Exactly solvable pieces for the SU(3) Heisenberg model on a bond-depleted checkerboard lattice, J = (1/4, 1, 1/2)

SU(3) spins, each with three colours, sit on an infinite checkerboard lattice with 1/6 of its bonds removed. Its 2D cell has eight sites (A1 to A4, B1 to B4), and B2(−1,0) is B2 shifted by (−1,0) cells. Each cell's 20 bonds form three symmetry classes:
class 1, J₁ = 1/4: A1–A2, A1–A3, A2–A4, A3–A4 (making squares)
class 2, J₂ = 1: A1–B2(−1,0), A1–B3(−1,0), A2–B1(0,−1), A2–B4(0,−1), A3–B1, A3–B4, A4–B2, A4–B3 (making squares)
class 3, J₃ = 1/2: A1–B1, A1–B1(0,−1), A2–B2, A2–B2(−1,0), A3–B3, A3–B3(−1,0), A4–B4, A4–B4(0,−1) (making chains)
H = Σ J Pᵢⱼ counts each bond once, and Pᵢⱼ swaps two sites' colours. Bound the ground-state energy per site, e.

Decimal bounds are rounded outwards (lower ones down, upper ones up). Gaps and percentages come from the printed numbers.

Let pₖ be the mean of ⟨P⟩ over class k. The classes have 1/2, 1 and 1 bonds per site, so e = (1/8)p₁ + p₂ + (1/2)p₃. An operator inequality on a small piece, averaged over its symmetry copies, constrains p₁, p₂ and p₃ in any state. Minimizing e under such constraints gives a lower bound. A piece's sites are numbered as listed. The sum C of all swaps within a set equals Σ (column − row) over the boxes of its Young diagram, which has at most three rows, and subsets' diagrams combine by the Littlewood–Richardson rule. Diagrams are given by row lengths, in the order of the C terms.

Single bonds allow −1 ≤ p₁, p₂, p₃ ≤ 1, so e ≥ −13/8, with the optimum p = (−1, −1, −1).

Stars.
(a) On the three-arm star {A1, B1, B2(−1,0), B3(−1,0)}, P₁₂+P₁₃+P₁₄ = C(1…4) − C(2…4) has minimum −2, at [2,1,1] [2,1] (C = −2, 0), and next −1, at [3,1] [3] (C = 2, 3). Its bonds 1–3, 1–4 (class 2) and 1–2 (class 3) give 2p₂ + p₃ ≥ −2, which the last optimum's −3 violates.
(b) On the four-arm star {A1, A2, A3, B2(−1,0), B3(−1,0)}, P₁₂+P₁₃+P₁₄+P₁₅ = C(1…5) − C(2…5) has minimum −2, at [2,2,1] [2,2] (C = −2, 0) and [3,1,1] [3,1] (C = 0, 2), and next −1, at [4,1] [4] (C = 5, 6). Its bonds 1–2, 1–3 (class 1) and 1–4, 1–5 (class 2) give 2p₁ + 2p₂ ≥ −2, which the last optimum's −4 violates.
(c) The four-arm star {A1, B1, B1(0,−1), B2(−1,0), B3(−1,0)} has the levels of (b). Its bonds 1–4, 1–5 (class 2) and 1–2, 1–3 (class 3) give 2p₂ + 2p₃ ≥ −2, which the last optimum's −4 violates.
By (a), (b) and (c), e = (3/8)(2p₂ + p₃) + (1/16)(2p₁ + 2p₂) + (1/16)(2p₂ + 2p₃) ≥ −3/4 − 1/8 − 1/8 = −1, now at p = (0, −1, 0).

Simplices gain nothing, as p = (0, −1, 0) still satisfies the one inequality kept for these pieces: p₁ + p₂ + p₃ ≥ −3, from equal weights on the triangle {A1, A3, B1}.

Complete multipartite pieces.
(d) On the square {A1, A4(−1,0), B2(−1,0), B3(−1,0)} (opposite corners first), P₁₃+P₁₄+P₂₃+P₂₄ = C(1…4) − C(3,4) − C(1,2) has minimum −2, at [2,1,1] [2] [1,1] (C = −2, 1, −1) and [2,2] [2] [2] (C = 0, 1, 1), up to swapping like groups of sites, and next 0, for example at [2,1,1] [1,1] [1,1] (C = −2, −1, −1). Its four bonds of class 2 give 4p₂ ≥ −2, which the last optimum's −4 violates.
The new optimum also rests on a piece of an earlier kind.
(e) On the six-arm star {A1, A2, A3, B1, B1(0,−1), B2(−1,0), B3(−1,0)}, P₁₂+P₁₃+P₁₄+P₁₅+P₁₆+P₁₇ = C(1…7) − C(2…7) has minimum −2, at [3,3,1] [3,3] (C = 1, 3), [4,2,1] [4,2] (C = 3, 5) and [5,1,1] [5,1] (C = 7, 9), and next −1. Its bonds 1–2, 1–3 (class 1), 1–6, 1–7 (class 2) and 1–4, 1–5 (class 3) give 2p₁ + 2p₂ + 2p₃ ≥ −2, which the last optimum's −2 just meets.
By (c), (e) and (d), e = (3/16)(2p₂ + 2p₃) + (1/16)(2p₁ + 2p₂ + 2p₃) + (1/8)(4p₂) ≥ −3/8 − 1/8 − 1/4 = −3/4, now at p = (0, −1/2, −1/2).

Pieces with weighted inner bonds gain nothing, as p = (0, −1/2, −1/2) still satisfies all 32 inequalities kept for these pieces, which aren't listed here.

Trial states give upper bounds.
A group of n sites, antisymmetrized in n colours, has P = −1 inside. Between groups of n and m sites with s colours in common, ⟨P⟩ = s/(nm).
Colour {A1, B3(−1,0)} with 1,2, {A2, B4(0,−1)} with 1,3, {A3, B1} with 2,3 and {A4, B2} with 2,3, and repeat in every cell. Then p₁ = (3 × 1/4 + 1/2)/4 = 5/16, p₂ = (4 × (−1) + 4 × 1/4)/8 = −3/8 and p₃ = 1/4, so e ≤ −27/128 < −0.2109.
Colour {A1, A2, B1(0,−1)} with 1,2,3, {A3, B4} with 1,2 and {A4, B2, B3} with 1,2,3, and repeat in every cell. Then p₁ = (−1 + 3 × 1/3)/4 = 0, p₂ = (4 × (−1) + 4 × 1/3)/8 = −1/3 and p₃ = (−1 + 7 × 1/3)/8 = 1/6, so e ≤ −1/4 = −0.25.
Random colours have e = 13/24, and the second state gains 19/24 on that.

Each row keeps the pieces above it, except in the last column. Gaps run from the exact fractions above to the −1/4 of the second state, relative to that gain.
pieces added | inequalities kept for these pieces (the strongest for each left side) | e ≥ | gap | e ≥ from these and single bonds
single bonds | 6 | −1.6250 | 174% | −1.6250
stars | 16 | −1.0000 | 95% | −1.0000
simplices | 1 | −1.0000 | 95% | −1.6250
complete multipartite pieces | 3 | −0.7500 | 63% | −0.8125
pieces with weighted inner bonds | 32 | −0.7500 | 63% | −1.0250
The last column also rests on:
  2p₂ + 2p₃ ≥ −2, from equal weights on the square {A1, A2, B1(0,−1), B2(−1,0)} (opposite corners first)
  4p₁ ≥ −2, from equal weights on the square {A1, A4, A2, A3} (opposite corners first)
  −p₁ + 2p₂ + 2p₃ ≥ −3, from weights 2 (1–2, 1–3) and −1 (2–3) on the triangle {B1, A1, A3}
  p₁ + 4p₂ + 3p₃ ≥ −4, from weights 2 (3–4, 3–5) and 1 (1–2, 1–3, 1–4, 1–5) on the 5-site piece {A1, B3(−1,0), A2, B1(0,−1), B2(−1,0)}
  for complete multipartite pieces, e = (1/4)(2p₂ + 2p₃) + (1/32)(4p₁) + (1/8)(4p₂) ≥ −1/2 − 1/16 − 1/4 = −13/16
  for pieces with weighted inner bonds, e = (7/20)p₂ + (1/40)(−p₁ + 2p₂ + 2p₃) + (3/20)(p₁ + 4p₂ + 3p₃) ≥ −7/20 − 3/40 − 3/5 = −41/40
Of the inequalities kept in all rows together, 42 aren't printed above, as no bound in the table needs them.

So −0.7500 ≤ e ≤ −0.2500. The second state leaves slack 5/3 in (c), 5/3 in (e) and 2/3 in (d). Multiplied by 3/16, 1/16 and 1/8, that is 62.5%, 20.8% and 16.7% of the gap of 1/2. With e ≤ −1/4, single bonds and the lettered inequalities force p₁ ≥ −0.858; −0.500 ≤ p₂ ≤ 0.286; p₃ ≤ 0.625.

With unweighted pieces alone, the bound depends on the number of colours as follows:
colours | inequalities that decide | e ≥
2 | 2p₂ ≥ −1 (two-arm star); 2p₂ + p₃ ≥ −1 (three-arm star); p₁ + p₂ + p₃ ≥ 0 (triangle) | −7/16
3 | 2p₂ + 2p₃ ≥ −2 (four-arm star); 2p₁ + 2p₂ + 2p₃ ≥ −2 (six-arm star); 4p₂ ≥ −2 (square) | −3/4
4 | p₂ ≥ −1 (bond); 2p₂ + 2p₃ ≥ −3 (four-arm star); 2p₁ + 2p₂ + 2p₃ ≥ −3 (six-arm star) | −5/4
5 | p₂ ≥ −1 (bond); p₃ ≥ −1 (bond); 2p₁ + 2p₂ + 2p₃ ≥ −4 (six-arm star) | −3/2
6 | p₂ ≥ −1 (bond); p₃ ≥ −1 (bond); 2p₁ + 2p₂ + 2p₃ ≥ −5 (six-arm star) | −25/16
8 | p₁ ≥ −1 (bond); p₂ ≥ −1 (bond); p₃ ≥ −1 (bond) | −13/8